A dilute three-dimensional Bose gas with two repulsive steps

Spinless bosons fill space, with ħ = mass = 1 and a pair potential v(r) that is 36 up to r = 0.2, 1 up to r = 1 and 0 beyond. We bound the ground-state energy per particle, e, in the thermodynamic limit, at the densities n = 0.0001, n = 2×10⁻⁸, n = 2×10⁻¹¹ and n = 10⁻²⁰.

Bounds on e are rounded outwards (lower ones down, upper ones up), and the gaps between them come from the printed numbers. Each k² is rounded down.

Solve ∇²f = vf outwards, with sinh(κr)/r and cosh(κr)/r, κ = √v: κ = 6 gives f′/f = 2.197 at r = 0.2 and κ = 1 gives f′/f = 0.36026 at r = 1. Matching 1 − a/r gives the scattering length a = 0.36026/1.36026 = 0.26485. Energies marked * are in units of the dilute limit, 2πna. The mean field would give e* ≤ 1.611.

Dyson's lemma. If −∇²f + vf = k²f has f > 0 and f′ ≥ 0 up to R, then integrating along rays in the other particles' Voronoi cells gives H ≥ k²X/2, where X counts the particles with a neighbour within R. The others form a packing, so their share is at most √2/(nR³) (Hales), and e ≥ k²(1 − share)/2.

From above, take such an f with f′(b) just above 0, scaled to 1 from b on. Its product over pairs has e = (n/2)∫g(v − ½∇²ln f) (Jackson–Feenberg). The bracket is nonnegative, and as f ≤ 1 the pair distribution obeys g ≤ f²/(1 − h)², with h = n∫(1 − f²). So e ≤ e₂/(1 − h)², where e₂ = (n/2)∫(f′² + vf²).

Quantity | n = 0.0001 | n = 2×10⁻⁸ | n = 2×10⁻¹¹ | n = 10⁻²⁰
na³ | 1.86×10⁻⁶ | 3.72×10⁻¹⁰ | 3.72×10⁻¹³ | 1.86×10⁻²²
R | 30 | 530 | 5500 | 7×10⁶
k² | 0.0000299 | 5.34×10⁻⁹ | 4.77×10⁻¹² | 2.31×10⁻²¹
packed share | 0.524 | 0.475 | 0.425 | 0.4123
e* ≥ | 0.0427 | 0.0421 | 0.0412 | 0.0407
b | 10 | 200 | 2000 | 2×10⁶
h | 0.006726 | 0.000533 | 0.0000533 | 2.66×10⁻⁸
e₂* | 1.032660 | 1.0016 | 1.00016 | 1.0000
e* ≤ | 1.0467 | 1.0027 | 1.0003 | 1.0001

Cells (Lieb–Yngvason). In Neumann cells of side ℓ, keep a share η of the kinetic energy, with gap Δ = ηπ²/(2ℓ²), and turn the rest into UX, with U = (1 − η)k²/2. In the constant state |0⟩ of p particles, let q be the chance that a pair is within R, and q₀ ≤ 1 its value without walls. Then ⟨X⟩ ≥ x = p(q/q₀)(1 − (1 − q₀)^(p−1)), and counting pairs gives ⟨X²⟩/⟨X⟩ ≤ w = min(p, p(p − 1)q[2 + (p − 2)(4q₀ + (p − 3)q)]/x). Since X ≥ X|0⟩⟨0|X/⟨X⟩, the cell's energy Eₚ is at least the smaller root of E² − (Δ + Uw)E + ΔUx, and E₁ = 0. If Eₚ ≥ μp − c up to a p at which Eₚ ≥ μp, superadditivity extends that to all p, and e ≥ μ − c/(nℓ³). The tables show a few p, and their x, w and Eₚ* use unrounded inputs.

n = 0.0001: ℓ = 31, R = 10, k² = 0.000833 and η = 0.37 give Δ* = 11.4, U* = 1.58 and q = 0.09498. Take μ* = 0.3882.
p | 2 | 6 | 10
x | 0.1900 | 2.153 | 5.028
w | 2.000 | 6.000 | 10.00
Eₚ* | 0.2386 | 2.060 | 3.885
Eₚ* − μ*p | −0.5378 | −0.2692 | 0.003
The worst of all p ≤ 10 is p = 2, so e* ≥ 0.3882 − 0.5378/2.9791, which certifies 0.207.

n = 2×10⁻⁸: ℓ = 700, R = 130, k² = 3.62×10⁻⁷ and η = 0.19 give Δ* = 57.5, U* = 4.41 and q = 0.02157. Take μ* = 0.8293.
p | 2 | 3 | 6 | 12 | 18
x | 0.04314 | 0.1277 | 0.6133 | 2.495 | 5.357
w | 2.000 | 2.136 | 2.836 | 5.724 | 10.96
Eₚ* | 0.1652 | 0.4869 | 2.295 | 8.516 | 14.94
Eₚ* − μ*p | −1.4934 | −2.001 | −2.6808 | −1.4356 | 0.0126
The worst of all p ≤ 18 is p = 6, so e* ≥ 0.8293 − 2.6808/6.86, which certifies 0.438.

n = 2×10⁻¹¹: ℓ = 9900, R = 1100, k² = 5.97×10⁻¹⁰ and η = 0.12 give Δ* = 182, U* = 7.89 and q = 0.005054. Take μ* = 1.226.
p | 2 | 9 | 19 | 37 | 55
x | 0.01011 | 0.3567 | 1.647 | 6.098 | 12.94
w | 2.000 | 2.421 | 3.953 | 9.738 | 19.90
Eₚ* | 0.07343 | 2.580 | 11.74 | 40.01 | 68.68
Eₚ* − μ*p | −2.37857 | −8.454 | −11.554 | −5.352 | 1.25
The worst of all p ≤ 55 is p = 19, so e* ≥ 1.226 − 11.554/19.40598, which certifies 0.630.

n = 10⁻²⁰: ℓ = 2.9×10⁷, R = 730000, k² = 2.04×10⁻¹⁸ and η = 0.019 give Δ* = 6700, U* = 60.1 and q = 0.00006494. Take μ* = 1.845.
p | 2 | 122 | 245 | 616 | 987
x | 0.0001299 | 0.9548 | 3.851 | 24.10 | 61.16
w | 2.000 | 2.971 | 5.932 | 27.15 | 67.37
Eₚ* | 0.007672 | 56.38 | 227.1 | 1401 | 3312
Eₚ* − μ*p | −3.682328 | −168.71 | −224.925 | 264.48 | 1490.985
The worst of all p ≤ 987 is p = 245, so e* ≥ 1.845 − 224.925/243.89, which certifies 0.922.

Result | n = 0.0001 | n = 2×10⁻⁸ | n = 2×10⁻¹¹ | n = 10⁻²⁰
e* ≥, cells reoptimized for Temple's Ux(Δ − Uw)/(Δ − Ux) | 0.179 | 0.395 | 0.621 | 0.922
best gap/upper bound | 80% | 56% | 37% | 7.8%